Seven quantum particles joined as a network of 8 bonds: bounds from springs

Seven distinguishable particles of mass 1 move in the one-dimensional continuum at zero total momentum. They are bonded along 14, 15, 24, 25, 34, 35, 56, 67, and H = Σpᵢ²/2mᵢ + Σ_bonds v(r), with ħ = 1. Bound the ground-state energy E for v = √r and v = r^(3/2).

Bounds are rounded outwards (lower ones down, upper ones up), and the constants in their formulas in the safe direction. Percentages come from the printed numbers.

If the kinetic energy is at least Σap², with each p conjugate to its bond, then E is at least the sum of the lowest levels e(a) of ap² + v. The naive split divides each particle's 1/2m equally among its bonds. Any springs kr²/2 on the bonds give a split that wastes nothing: if their ground state has ⟨r²⟩ = (1/2)D on a bond, then a = kD²/2 and p = Σₗ⟨rₗ·r⟩pₗ/⟨r²⟩ (optimized Hall–Post). In the tables D, a and e are rounded down in turn, and sums count each bond of a row. For k = 1 the normal modes' z = ω² solve (z − 2)²(z⁴ − 12z³ + 47z² − 66z + 21) = 0, and are 0.442, 2, 2, 2.32, 3.68, 5.56, so Σω = ΣD ≈ 9.293.
bonds | naive a | D | a
14, 24, 34 | 1/4 + 1/6 = 5/12 | 1.131987 | 0.640697
15, 25, 35 | 1/4 + 1/8 = 3/8 | 1.104161 | 0.609585
56 | 1/8 + 1/4 = 3/8 | 1.230509 | 0.757076
67 | 1/4 + 1/2 = 3/4 | 1.353726 | 0.916287

For v = √r, scaling gives e(a) ≥ 1.05961 a^(1/5). The best springs obey k ∝ 1/D^(3/4), solved by iteration (0.06 s) and rounded.
bond | naive e | e at k = 1 | tuned k | D | a | e
14 (×3) | 0.8894 | 0.96934 | 0.98 | 1.14104 | 0.63796 | 0.96851
15 (×3) | 0.8708 | 0.95973 | 1 | 1.10878 | 0.61469 | 0.96134
56 | 0.8708 | 1.00224 | 0.89 | 1.30187 | 0.75421 | 1.00148
67 | 1.0003 | 1.04124 | 0.79 | 1.51779 | 0.90995 | 1.03979
Summing over bonds gives E ≥ 7.1517 (naive), 7.83069 (k = 1) and 7.83082 (tuned k). Parabolas α + 0.669 kr²/2 that touch v lie above it, so envelope theory gives Σα + (1/2)Σω ≤ 5.5415 + 4.5194 × √0.669, and E ≤ 9.2381. A Gaussian with variances sD has ⟨H⟩ ≤ 1.1299/s + 6.8712 s^(1/4), so E ≤ 7.8988 at s = 0.715. Write it as exp(−ρ²/4s). Any function of this hyperradius ρ sees at most −0.75327∇² + 4.5331 √ρ in 6 dimensions, the operator that reproduces those terms, so E ≤ 7.8788.
Thus 7.83082 ≤ E ≤ 7.8788. Relative to the best upper bound, the three splits fall short by 9.2%, 0.61% and 0.61%, and the envelope misses by 17%. Tuning the springs closes under 1% of the gap left at k = 1.

For v = r^(3/2), scaling gives e(a) ≥ 1.00118 a^(3/7). The best springs obey k ∝ 1/D^(1/4), solved by iteration (0.05 s) and rounded.
bond | naive e | e at k = 1 | tuned k | D | a | e
14 (×3) | 0.6879 | 0.827273 | 0.99 | 1.136476 | 0.639330 | 0.826516
15 (×3) | 0.6575 | 0.809811 | 1 | 1.105958 | 0.611571 | 0.810941
56 | 0.6575 | 0.888617 | 0.97 | 1.248794 | 0.756350 | 0.888252
67 | 0.8850 | 0.964361 | 0.94 | 1.395013 | 0.914648 | 0.963622
Summing over bonds gives E ≥ 5.5787 (naive), 6.764230 (k = 1) and 6.764245 (tuned k). Parabolas α + 1.89 kr²/2 that touch v lie above it, so envelope theory gives Σα + (1/2)Σω ≤ 1.0488 + 4.6080 × √1.89, and E ≤ 7.3838. A Gaussian with variances sD has ⟨H⟩ ≤ 1.15199/s + 7.74245 s^(3/4), so E ≤ 6.7741 at s = 0.397. Functions of its hyperradius see at most −0.767994∇² + 2.08171 ρ^(3/2) in 6 dimensions, so E ≤ 6.7708.
Thus 6.764245 ≤ E ≤ 6.7708. Relative to the best upper bound, the three splits fall short by 18%, 0.097% and 0.097%, and the envelope misses by 9.1%. Tuning the springs closes under 1% of the gap left at k = 1.